Ground-state bootstrap of a loop of three Josephson junctions

Superconducting islands 1 and 2 and the ground, 0, are joined by the junctions 1–0, 1–2 (flux phase π/2) and 2–0. A junction of the default area, 1, has capacitance C and Josephson energy 2, in units of e²/2C. A further capacitance 0.5C joins 1–2. H = 4nᵀc⁻¹n + V, where c is the capacitance matrix in units of C, nⱼ = −i ∂/∂φⱼ counts Cooper pairs, with no cut-off, and
  V = −2 cos φ₁ − 2 cos φ₂ + 2 sin(φ₁ − φ₂).
Bound the ground energy E₀ on both sides.

Bounds, including derived ones, are rounded outwards (lower ones down, upper ones up). Gaps and growth factors come from the printed numbers.

Here c = [2.5, −1.5; −1.5, 2.5], so the charging energy is 2.5n₁² + 3n₁n₂ + 2.5n₂². The ground state is invariant under (φ₁, φ₂) → (−φ₂, −φ₁). For an angle θ, write i[H, θ] = 2κm with [θ, m] = i, and V′ = i[m, V]. The stationarity of m sin tθ is the recursion 2κt⟨m cos tθ m⟩ = ⟨V′ sin tθ⟩ − ½κt³⟨cos tθ⟩. For instance, at t = 1:
  θ = φ₁: κ = 2.5, m = n₁ + 0.6n₂, V′ = 2 sin φ₁ + 1.2 sin φ₂ + 0.8 cos(φ₁ − φ₂)
    ⟨m cos θ m⟩ = 0.2 − 0.25⟨cos φ₁⟩ + 0.08⟨sin φ₂⟩ − 0.2⟨cos 2φ₁⟩ − 0.12⟨cos(φ₁ + φ₂)⟩ + 0.12⟨cos(φ₁ − φ₂)⟩ + 0.08⟨sin(2φ₁ − φ₂)⟩
  θ = φ₁ − φ₂: κ = 2, m = 0.5n₁ − 0.5n₂, V′ = sin φ₁ − sin φ₂ + 2 cos(φ₁ − φ₂)
    ⟨m cos θ m⟩ = 0.125⟨cos φ₁⟩ + 0.125⟨cos φ₂⟩ − 0.25⟨cos(φ₁ − φ₂)⟩ − 0.125⟨cos(2φ₁ − φ₂)⟩ − 0.125⟨cos(φ₁ − 2φ₂)⟩ + 0.25⟨sin(2φ₁ − 2φ₂)⟩

For a real periodic F, H is the local energy ε = (H exp F)/exp F plus a positive form in the operators ∂ⱼ − ∂ⱼF. Take
  F = 0.4 cos φ₁ + 0.4 cos φ₂ − 0.5 sin(φ₁ − φ₂)
  ∂₁F = −0.4 sin φ₁ − 0.5 cos(φ₁ − φ₂)
  ∂₂F = −0.4 sin φ₂ + 0.5 cos(φ₁ − φ₂)
  ε = −0.65 − cos φ₁ + 0.2 sin φ₁ − cos φ₂ − 0.2 sin φ₂ + 0.2 cos 2φ₁ + 0.24 cos(φ₁ + φ₂) − 0.24 cos(φ₁ − φ₂) + sin(φ₁ − φ₂) + 0.2 cos 2φ₂ − 0.2 sin(2φ₁ − φ₂) − 0.2 sin(φ₁ − 2φ₂) − 0.25 cos(2φ₁ − 2φ₂)
A sum of squares proves ε ≥ −2.73, so E₀ ≥ −2.73.

At level L, an operator O combines products of up to L of V's exponentials, and of up to L − 1 with one nⱼ. Every state has ⟨O†O⟩ ≥ 0, and the ground state is stationary and has ⟨O†[H, O]⟩ ≥ 0 too. The least and greatest ⟨H⟩ that they allow bound E₀, by exactly checked semidefinite duals. The gap is from the lower bound to the best trial energy, relative to the energy gained from V, −E₀ ≈ 2.09.

L | operators | lower, from ⟨O†O⟩ alone | lower | upper | gap | seconds
1 | 9 | −2.49 | −2.37 | none | 0.14 | 0.07
2 | 33 | −2.121 | −2.0913 | −0.93 | 0.0023 | 0.4
3 | 75 | −2.0904 | −2.0864356 | −1.78 | 3.9×10⁻⁶ | 5

Trial states give E₀ ≤ −1.63 (a product state) and E₀ ≤ −2.0864274 (all |nⱼ| ≤ 15). With constraints left out at level 2:

restriction | lower | distance from the best trial energy grows by
no exponential multiplies an nⱼ | −2.163 | ×16
only multiples of one term's angle | −2.097 | ×2.2
no product of two exponentials | −2.147 | ×12
no new operator uses φ₁ or φ₂ | −2.26 | ×36
no new operator uses φ₁ − φ₂ | −2.129 | ×8.7

The constraints bound other means too. The last two columns are uncertified.

mean of | certified at level 2, with ⟨H⟩ ≤ the trial energy | an optimum of ⟨O†O⟩ ≥ 0 at level 1 | product state
cos φ₁ | [0.538, 0.562] | 0.57 | 0.58
sin(φ₁ − φ₂) | [−0.605, −0.580] | −0.60 | −0.31
n₁² | [0.376, 0.413] | 0.30 | 0.26
n₁n₂ | [−0.239, −0.210] | −0.17 | 0 within 10⁻⁴
cos(φ₁ − φ₂) | [0.300, 0.321] | 0.32 | 0.27

O = cos φ₁ + 0.9 sin φ₁ − cos φ₂ + 0.9 sin φ₂ has zero mean, ⟨O[H, O]⟩ ≤ 7.426 and ⟨O²⟩ ≥ 2.079, so E₁ − E₀ ≤ 3.572 (diagonalization gives 2.663). With a flux phase of 0 on junction 1–2 instead, level 2 and a trial state put E₀ in [−2.6077, −2.5995], lower by at least 0.513. With a flux phase of π on junction 1–2 instead, level 2 and a trial state put E₀ in [−1.2058, −1.2045], higher by at least 0.880. Second-order perturbation theory gives −2.600, which is provably too low. The harmonic approximation min V + ½Σω, with min V ≈ −5.196 and ω ≈ 3.22, 3.72, gives −1.726, which is provably too high.